The order of the unnatural-parity 2p 3ℓ levels of Ca¹⁸⁺

Two electrons move in continuous space around a fixed nucleus of charge 20. In atomic units,
H = p₁²/2 + p₂²/2 − 20/r₁ − 20/r₂ + 1/r₁₂.
Without the repulsion, the lowest ¹Pᵉ, the second ³Pᵉ, the lowest ¹D° and the lowest ³D° levels coincide, in the shell 2p 3ℓ. The superscripts 1 and 3 mean symmetry and antisymmetry in the positions of 1 and 2. Only the levels of parity (−1)^(L+1) are meant (ᵉ is even and ° odd), whose sectors have no s orbitals. In all these sectors the continuum starts at E∞ = −50, the 2p energy of Ca¹⁹⁺. Prove in which order the levels lie, by enclosing their binding energies B = E∞ − E.

Bounds and intervals are rounded outwards (lower ends down, upper ends up). So are the percentages, which come from the printed intervals.

First-order perturbation theory, which proves no order, starts from B = 22.22 and raises the energies by these amounts:
level | direct repulsion | exchange | B
¹Pᵉ | 1.78 | −0.15 | 20.59
³Pᵉ | 1.78 | 0.15 | 20.29
¹D° | 1.98 | −0.11 | 20.35
³D° | 1.98 | 0.11 | 20.13
It suggests the energy order ¹Pᵉ < ¹D° < ³Pᵉ < ³D°.

A proof needs an upper bound on one level to fall below a lower bound on another. Bazley's projection replaces 1/r₁₂ by the inverse of the matrix of r₁₂ on j hydrogenic states, which by Cauchy–Schwarz lowers every level. It bounds B for each level and for the next one of its sector:
level | j | B ≤ | next level's B ≤ | exponents of r₁, r₂ in its trial function
¹Pᵉ | 7 | 20.70 | 11.56 | (10, 6.3) (12, 12)
³Pᵉ | 10 | 20.56 | 11.53 | (10, 6.3) (12, 12)
¹D° | 8 | 20.51 | 11.48 | (10, 6.3) (12, 12)
³D° | 8 | 20.34 | 11.44 | (10, 6.3) (12, 12)

With ρ the bound on the next level, Temple's inequality E ≥ ⟨H⟩ − σ²/(ρ − ⟨H⟩) turns a function of small variance σ² into a lower bound, and Lehmann's method picks the best one. Rayleigh–Ritz gives the upper bound. The functions are those exponentials times angular factors and polynomials of degree up to Ω in r₁, r₂, r₁₂. Some exponents were tuned beforehand with dozens of terms, which the times leave out. Brackets give the best interval for B so far, Bazley's bound included. A level is refined, up to Ω = 11 or 380 terms, only while its interval overlaps another's, and otherwise keeps its last one.
Ω = 1 (up to 4 terms, 0.03 s): ¹Pᵉ [20.6170, 20.6227], ³Pᵉ [20.321, 20.392], ¹D° [20.3799, 20.3870], ³D° [20.175, 20.191]. In energy, this puts ¹Pᵉ below ³Pᵉ, ¹D° and ³D°; ¹D° below ³D°; ³Pᵉ below ³D°.
Ω = 2 (up to 12 terms, 0.05 s): ³Pᵉ [20.330, 20.341], ¹D° [20.38096, 20.38160]. In energy, this puts ¹D° below ³Pᵉ.

So the energies obey ¹Pᵉ < ¹D° < ³Pᵉ < ³D°. Between neighbours whose order is proved, B falls by 1.1 to 1.2% from ¹Pᵉ to ¹D°, 0.19 to 0.26% from ¹D° to ³Pᵉ and 0.68 to 0.82% from ³Pᵉ to ³D°. First order has every proved pair right. Contrary to Hund's first rule, ¹Pᵉ lies below ³Pᵉ and ¹D° lies below ³D°.